Is the CCSD density matrix that of any state? BeNH with Be–N–H at 135°, (8e, 9o)

The model geometry is linear, with these bond lengths in Å: Be–N 1.36; N–H 1.00. From there the angle Be–N–H is set to 135°. H is the Coulomb Hamiltonian of 8 electrons in the 9 natural orbitals of a ¹A′ CASSCF/def2-TZVP solution, with 2 inner orbitals (2 a′) kept full. This finite model is defined by its integrals in double precision, and its lower bounds say nothing about the continuum.

Orbitals (Cs labels; main atomic weights; outer means beyond the valence shells):
1 (a′): σ(Be–N, N–H); N 2s 73%, H 1s 18%
2 (a′): σ(Be–N, N–H); N 2p 68%, H 1s 20%
3 (a″): π(Be–N); N 2p 80%, Be 2p 19%
4 (a′): in-plane π(Be–N); N 2p 78%, Be 2p 12%
5 (a′): in-plane π*(Be–N); Be 2p 45%, Be 2s 21%, non-valence 12%
6 (a″): π*(Be–N); Be 2p 67%, N 2p 18%, non-valence 15%
7 (a′): σ*(Be–N, N–H); H 1s 36%, N 2p 27%, Be 2p 16%
8 (a′): σ*(Be–N, N–H); H 1s 22%, Be 2s 22%, Be 2p 22%, non-valence 12%
9 (a′): outer

The determinant Φ with occupations |222200000⟩ lies at −69.5601 hartree. E is H's lowest singlet eigenvalue, in millihartree (mEh) from there, and −E will be called the correlation energy. Which positivity conditions do the CCSD moments break, and does that take the CCSD energy below E?

Energy bounds are rounded outwards (lower ones down, upper ones up), and the Hartree–Fock, MP2, CCSD and CCSD(T) energies towards E. The bounds' gaps, and the percentages that follow, come from the printed numbers.

⟨H⟩ is linear in the one- and two-electron density matrices (the moments), so its minimum under conditions that every state obeys is a lower bound, here certified in interval arithmetic. The minimizing moments are called the optimum. With annihilators a, occupations n = a†a and their total N, ⟨B†B⟩ ≥ 0 for any linear combination B of monomials aa (D), a†a† (Q) or a†a (G). For aaa (T1) or a†aa (T2), the three-electron terms cancel in ⟨B†B + BB†⟩ ≥ 0. The moments are spin-invariant, and obey the sum rules ⟨X(N − 8)⟩ = ⟨XS_z⟩ = 0 for X = 1 or a†a.

Full CI (2,744 ¹A′ functions) gives a state Ψ with the leading weights |222200000⟩ 0.921, |222020000⟩ 0.016, |221111000⟩ 0.015, |220202000⟩ 0.010, |211201100⟩ 0.0047, |121201010⟩ 0.0044. Ψ proves E ≤ −149.913 and is numerically exact, so a lower bound's gap to that is its own slack. MP2, CCSD (iterated from the CISD amplitudes) and CCSD(T) are floating-point values for the same H, on the restricted Hartree–Fock solution that Φ relaxes to. Its HOMO–LUMO gap is 0.69 hartree. In mEh from Φ, it lies at −0.377, MP2 at −148.339, CCSD at −147.889 and CCSD(T) at −148.475.

The CCSD moments are symmetrized matrix elements between its left (Λ) and right states. They obey the sum rules and give its energy, but since the two states differ, squares need not be positive. Like the optima, they are uncertified. In this selection, n with no arrow counts both spins, and S is an orbital's spin.
rounded mean of | Ψ | CCSD | DQG+T1+T2 | DQG
n₁ | 1.980 | 1.981 | 1.980 | 1.973
n₂ | 1.970 | 1.971 | 1.970 | 1.966
n₃ | 1.949 | 1.951 | 1.947 | 1.938
n₄ | 1.936 | 1.939 | 1.935 | 1.923
n₅ | 0.062 | 0.059 | 0.064 | 0.073
n₆ | 0.051 | 0.049 | 0.052 | 0.058
n₇ | 0.024 | 0.023 | 0.025 | 0.030
n₈ | 0.022 | 0.021 | 0.022 | 0.028
n₉ | 0.006 | 0.005 | 0.006 | 0.011
a†₅↑a†₅↓a₄↓a₄↑ | −0.129 | −0.126 | −0.130 | −0.134
a†₆↑a†₆↓a₃↓a₃↑ | −0.104 | −0.102 | −0.105 | −0.098
a†₇↑a†₇↓a₂↓a₂↑ | −0.061 | −0.060 | −0.061 | −0.064
S₃·S₆ | −0.014 | −0.014 | −0.014 | −0.016
S₄·S₅ | −0.013 | −0.013 | −0.013 | −0.012

An eigenvalue is the least value of a condition's mean square over B with coefficients of norm 1. For the CCSD moments:
condition | eigenvalue | its operator B
D | −0.00026 | 0.77 a₅↓a₅↑ − 0.61 a₆↓a₆↑ + …
Q | −0.00024 | 0.70 a†₃↑a†₄↓ − 0.70 a†₃↓a†₄↑ + …
G | −0.00022 | 0.72 a†₃↑a₅↓ − 0.68 a†₄↑a₆↓ + …
T1 | above −10⁻⁵ | –
T2 | −0.00012 | 0.50 n₅↑a₄↑ − 0.27 a†₆↑a₅↑a₃↑ + 0.26 n₅↓a₄↑ + 0.24 a†₅↓a₅↑a₄↓ + 0.24 n₆↑a₄↑ + …

CCSD violates D, for example on orbitals 3 [π(Be–N)], 4 [in-plane π(Be–N)], 5 [in-plane π*(Be–N)] and 6 [π*(Be–N)]. Take B₁ = a₄↑a₃↑ and B₂ = a₆↑a₅↑.
rounded mean of | Ψ | CCSD
B₁†B₁ = n₃↑n₄↑ | 0.94528 | 0.94677
B₂†B₂ = n₅↑n₆↑ | 0.00301 | 0.00153
B₁†B₂ = a†₃↑a†₄↑a₆↑a₅↑ | −0.04186 | −0.03908
In the last column the cross term's size exceeds the Cauchy–Schwarz limit √(0.94677×0.00153) = 0.03806. For B = B₁ + 22B₂, ⟨B†B⟩ = 0.94677 + 484×0.00153 − 44×0.03908 = −0.03223, against 0.56028 in Ψ.

CCSD violates Q, for example on orbitals 3 [π(Be–N)], 4 [in-plane π(Be–N)], 5 [in-plane π*(Be–N)] and 6 [π*(Be–N)]. Take B₁ = a†₅↑a†₆↓, B₂ = a†₅↓a†₆↑ and B₃ = a†₃↑a†₄↓.
rounded mean of | Ψ | CCSD
B₁†B₁ = (1−n₅↑)(1−n₆↓) = 1 − n₅↑ − n₆↓ + n₅↑n₆↓ | 0.95064 | 0.95223
B₂†B₂ = (1−n₅↓)(1−n₆↑) = 1 − n₅↓ − n₆↑ + n₅↓n₆↑ | 0.95064 | 0.95223
B₃†B₃ = (1−n₃↑)(1−n₄↓) = 1 − n₃↑ − n₄↓ + n₃↑n₄↓ | 0.00730 | 0.00590
B₁†B₂ = a₆↓a₅↑a†₅↓a†₆↑ = a†₅↓a†₆↑a₆↓a₅↑ | −0.00426 | −0.00437
B₁†B₃ = a₆↓a₅↑a†₃↑a†₄↓ = a†₃↑a†₄↓a₆↓a₅↑ | 0.03008 | 0.03048
B₂†B₃ = a₆↑a₅↓a†₃↑a†₄↓ = a†₃↑a†₄↓a₆↑a₅↓ | −0.07194 | −0.06957
For B = B₁ − 2B₂ − 27B₃, the last column gives ⟨B†B⟩ = 0.95223 + 4×0.95223 + 729×0.00590 + 4×0.00437 − 54×0.03048 − 108×0.06957 = −0.07975, against 0.69810 in Ψ.

CCSD violates G, for example on orbitals 3 [π(Be–N)], 4 [in-plane π(Be–N)], 5 [in-plane π*(Be–N)] and 6 [π*(Be–N)]. Take B₁ = a†₅↑a₃↓, B₂ = a†₆↑a₄↓ and B₃ = a†₃↑a₅↓.
rounded mean of | Ψ | CCSD
B₁†B₁ = n₃↓(1−n₅↑) = n₃↓ − n₃↓n₅↑ | 0.94976 | 0.95129
B₂†B₂ = n₄↓(1−n₆↑) = n₄↓ − n₄↓n₆↑ | 0.94901 | 0.95057
B₃†B₃ = (1−n₃↑)n₅↓ = n₅↓ − n₃↑n₅↓ | 0.00656 | 0.00514
B₁†B₂ = a†₃↓a₅↑a†₆↑a₄↓ = −a†₃↓a†₆↑a₅↑a₄↓ | −0.00198 | −0.00202
B₁†B₃ = a†₃↓a₅↑a†₃↑a₅↓ = −a†₃↑a†₃↓a₅↓a₅↑ | 0.01342 | 0.01371
B₂†B₃ = a†₄↓a₆↑a†₃↑a₅↓ = a†₃↑a†₄↓a₆↑a₅↓ | −0.07194 | −0.06957
For B = B₁ − 4B₂ − 51B₃, the last column gives ⟨B†B⟩ = 0.95129 + 16×0.95057 + 2601×0.00514 + 8×0.00202 − 102×0.01371 − 408×0.06957 = −0.23727, against 2.49196 in Ψ.

The lower bounds L are:
conditions | L | gap over −E | seconds
DQ | −1130.457 | 654% | 0.7
DQG | −172.341 | 15% | 1.1
DQG+T1 | −159.619 | 6.5% | 2.2
DQG+T1+T2 | −150.838 | 0.62% | 18
Each comes with an identity ⟨H⟩ − L = a sum of squares, which holds for any moments that obey the sum rules. Split by condition, the certificates found give, in mEh:
certificate | moments | D | Q | G | T1 | T2 | rounding | ⟨H⟩ − L
DQ | Ψ | 509.073 | 471.469 | – | – | – | 0.002 | 980.544
DQ | CCSD | 509.302 | 473.266 | – | – | – | 0.000 | 982.568
DQG | Ψ | 4.235 | 1.039 | 17.153 | – | – | 0.001 | 22.428
DQG | CCSD | 4.119 | 1.039 | 19.295 | – | – | −0.001 | 24.452
DQG+T1 | Ψ | 0.569 | 0.219 | 3.418 | 5.499 | – | 0.001 | 9.706
DQG+T1 | CCSD | 0.469 | 0.203 | 6.098 | 4.960 | – | 0.000 | 11.730
DQG+T1+T2 | Ψ | 0.006 | 0.009 | 0.247 | 0.000 | 0.662 | 0.001 | 0.925
DQG+T1+T2 | CCSD | 0.000 | 0.003 | 1.334 | 0.000 | 1.613 | −0.001 | 2.949

CCSD is at least 2.024 mEh above E (about 1.4% of −E), although no state has its moments. CCSD(T) is at least 1.438 mEh above E (about 0.96% of −E). MP2 is at least 1.574 mEh above E (about 1.0% of −E).